An entropy bound for a polygonal well

(a) A particle in the plane has H = −∇² + N² (ħ²/2m = 1), where N = max[|2y − 3x|, |−3x|, |−2x − y|, |−2y|]. Enclose its lowest energy E₀.
(b) As in (a), with N = max[|2y − 3x|, |−6x − y|, |−2y|].

Bounds are rounded outwards (lower ones down, upper ones up). Percentage gaps come from the rounded numbers as printed.

(a) Cut the polygon N ≤ 1 into triangles from the origin, which come in opposite pairs. Half of the polygon's sides are
  2y − 3x = 1 from (0, 1/2) to (−1/3, 0): area 1/12, |∇N|² = 13
  −3x = 1 from (−1/3, 0) to (−1/3, −1/3): area 1/18, |∇N|² = 9
  −2x − y = 1 from (−1/3, −1/3) to (−1/4, −1/2): area 1/24, |∇N|² = 5
  −2y = 1 from (−1/4, −1/2) to (0, −1/2): area 1/16, |∇N|² = 4
So its area is A = 2(1/12 + 1/18 + 1/24 + 1/16) = 35/72, and |∇N|² has the mean μ = 2(13/12 + 1/2 + 5/24 + 1/4)/(35/72) = 42/5.

The logarithmic Sobolev inequality and Gibbs's principle give βE₀ ≥ 2 + ln(πβ/Z) for every β > 0, where Z = ∫exp(−βN²) = A/β. The best β makes the right side 2. The logarithmic Sobolev bound is E₀ ≥ 2√(π/A) = 2√(72π/35) = 12√70·√π/35 > 5.08.

A maximum exceeds an average, so N² ≥ (2/3)(2y − 3x)² + (1/3)(−3x)² = 9x² − 8xy + 8y²/3. With that oscillator's matrix M, E₀ ≥ √(tr M + 2√det M) = √(35/3 + 2√8) = √(35/3 + 4√2) > 4.16, which is worse.

The state exp(−aN²/2) has the energy μa + 1/a. The best width of the trial state gives E₀ ≤ 2√μ = 2√(42/5) = 2√210/5 < 5.80.

So 5.08 ≤ E₀ ≤ 5.80, a gap of 12% of the upper bound. A grid gives about 5.37 (uncertified).

(b) Half of the polygon's sides are
  2y − 3x = 1 from (0, 1/2) to (−1/5, 1/5): area 1/20, |∇N|² = 13
  −6x − y = 1 from (−1/5, 1/5) to (−1/12, −1/2): area 7/120, |∇N|² = 37
  −2y = 1 from (−1/12, −1/2) to (0, −1/2): area 1/48, |∇N|² = 4
So its area is A = 2(1/20 + 7/120 + 1/48) = 31/120, and |∇N|² has the mean μ = 2(13/20 + 259/120 + 1/12)/(31/120) = 694/31.

The logarithmic Sobolev bound is E₀ ≥ 2√(π/A) = 2√(120π/31) = 4√930·√π/31 > 6.97.

A maximum exceeds an average, so N² ≥ (1/4)(2y − 3x)² + (3/4)(−6x − y)² = 117x²/4 + 6xy + 7y²/4. With that oscillator's matrix M, E₀ ≥ √(tr M + 2√det M) = √(31 + 2√(675/16)) = √(31 + 15√3/2) > 6.63, which is worse.

The best width of the trial state gives E₀ ≤ 2√μ = 2√(694/31) = 2√21514/31 < 9.47.

So 6.97 ≤ E₀ ≤ 9.47, a gap of 26% of the upper bound. A grid gives about 8.01 (uncertified).